Intermediate Hamiltonians for a Klapisch-type model potential

In the continuum in three dimensions, H = −½∇² + V(r) in atomic units, with V(r) = −(1 + 18e^(−4r) + 2r e^(−2r))/r. Bound the lowest level E with ℓ = 0 and with ℓ = 1, by splitting off a solvable Coulomb Hamiltonian H₀ and projecting the rest on N functions. Errors, in brackets, are relative to the binding energy.

Bounds are rounded outwards (lower ones down, upper ones up), and the Sturmians' κ and Z in the safe direction. Errors come from the printed numbers.

Write H = H₀ + W with W > 0. By Cauchy–Schwarz, W ≥ Σ|i⟩(B⁻¹)ᵢⱼ⟨j| for any N functions, where Bᵢⱼ = ⟨i|1/W|j⟩. Bazley takes H₀'s lowest eigenstates, so the levels are bounded below by those of an N×N matrix, but capped at the first level of H₀ that is left out. Ritz's upper bound uses ⟨i|W|j⟩ in place of B⁻¹. Integrals and eigenvalues are enclosed in interval arithmetic, and errors are measured from the middle of a validated node count's interval. The tables give that matrix's lowest eigenvalue, the cap, and the resulting bounds.

For ℓ = 0, −120.305825 < E < −120.305824, and the next level is between −6.3746 and −6.3745. The base potential −19/r leaves W = 18/r − 2e^(−2r) − 18e^(−4r)/r. H₀'s levels begin −180.5, −361/8 and −361/18, and its first two reduced radial functions are r e^(−19r) and (1 − 19r/2)r e^(−19r/2). In the first, ⟨1/W⟩ ≈ 0.01669589, whose inverse 59.8950 replaces ⟨W⟩ = 11823909/196000 ≈ 60.3261. For N = 2, with normalized functions, B ≈ [[0.0166959, −0.000990883], [−0.000990883, 0.0253633]] and B⁻¹ ≈ [[60.0341, 2.34539], [2.34539, 39.5187]].
N | matrix's lowest | cap | lower | Ritz | lower, next level
1 | −120.605 | −361/8 | −120.61 (0.25%) | −120.17 (0.11%) | −45.2 (609%)
2 | −120.514 | −361/18 | −120.52 (0.18%) | −120.246 (0.050%) | −20.1 (215%)
3 | −120.495 | −361/32 | −120.50 (0.16%) | −120.257 (0.041%) | −11.29 (77%)
4 | −120.488 | −7.22 | −120.49 (0.15%) | −120.261 (0.037%) | −7.22 (13%)
6 | −120.482 | −361/98 | −120.49 (0.15%) | −120.264 (0.035%) | −6.440 (1.0%)

Bound Coulomb states are not complete, but the Sturmians Sₙ, which are r e^(−κr) times Laguerre polynomials orthonormal in the weight 1/r, are. With a base −Z/r, they make H₀ + ½κ² diagonal, with entries κ(n + 1) − Z for n = 0, 1, …. Projecting W on Sₙ/r then proves E ≥ −½κ² if that diagonal plus B⁻¹ is positive, and no omitted entry is negative. Any Z ≥ 19 keeps W positive, and Z is taken about as large as the omitted entries allow. The Ritz column uses its own κ, at which −½κ² is its result. For N = 1, κ = 15.528 and Z = 31 give the entries −15.472 and 0.056, and B⁻¹ ≈ 15.47215 lifts the first to 0.00015. For N = 2, κ = 15.51232 and Z = 46 give the entries −30.48768, −14.97536 and 0.53696. Then B ≈ [[0.03266472436, 0.002219939112], [0.002219939112, 0.03038066853]], and the sum [[0.27917303, −2.2481579], [−2.2481579, 18.104583]] has determinant 0.000097.
N | κ | Z | lower | Sturmian Ritz | time
1 | 15.528 | 31 | −120.56 (0.21%) | −114.7 (4.7%) | 50 ms
2 | 15.51232 | 46 | −120.317 (0.0093%) | −120.04 (0.22%) | 0.1 s
3 | 15.511677 | 62 | −120.30607 (0.00020%) | −120.293 (0.011%) | 0.2 s
From below, two Sturmians beat the best result with six bound states.

For ℓ = 1, −3.4902 < E < −3.4901, and the next level is between −0.1273 and −0.1272. With the base −19/r, H₀'s levels begin −361/8, −361/18 and −361/32, and its first two reduced radial functions are r²e^(−19r/2) and (1 − 19r/6)r²e^(−19r/3). In the first, ⟨1/W⟩ ≈ 0.0232871, whose inverse 42.9422 replaces ⟨W⟩ ≈ 44.4704. For N = 2, with normalized functions, B ≈ [[0.02328714, −0.003826410], [−0.003826410, 0.04084475]] and B⁻¹ ≈ [[43.6135, 4.08579], [4.08579, 24.8657]].
N | matrix's lowest | cap | lower | Ritz | lower, next level
1 | −2.183 | −361/18 | −20.1 (476%) | −0.65 (81%) | −20.1 (15700%)
2 | −3.5164 | −361/32 | −11.29 (223%) | −3.436 (1.6%) | −11.3 (8780%)
3 | −3.5201 | −7.22 | −7.22 (107%) | −3.437 (1.5%) | −7.22 (5570%)
4 | −3.5207 | −361/72 | −5.02 (44%) | −3.444 (1.3%) | −5.02 (3840%)
6 | −3.5208 | −361/128 | −3.521 (0.88%) | −3.449 (1.2%) | −2.83 (2120%)
The cap sets the lower bound on E at N = 1, 2, 3 and 4.

With Sturmians, the entries are κ(n + 2) − Z. For N = 1, κ = 6.34 and Z = 19 give the entries −6.32 and 0.02, and B⁻¹ ≈ 10.5777 lifts the first to 4.3. For N = 2, κ = 4.75 and Z = 19 give the entries −9.5, −4.75 and 0. Then B ≈ [[0.0810077, 0.0195595], [0.0195595, 0.0834485]], and the sum [[3.58504, −3.06700], [−3.06700, 7.95231]] has determinant 19.
N | κ | Z | lower | Sturmian Ritz | time
1 | 6.34 | 19 | −20.1 (476%) | none found | 60 ms
2 | 4.75 | 19 | −11.29 (223%) | none found | 0.2 s
3 | 3.8 | 19 | −7.22 (107%) | none found | 0.3 s
4 | 3.17 | 19 | −5.03 (44%) | none found | 0.4 s
6 | 2.699 | 21.5 | −3.65 (4.6%) | −2.83 (19%) | 0.7 s
From below, these Sturmians don't beat the best result with six bound states.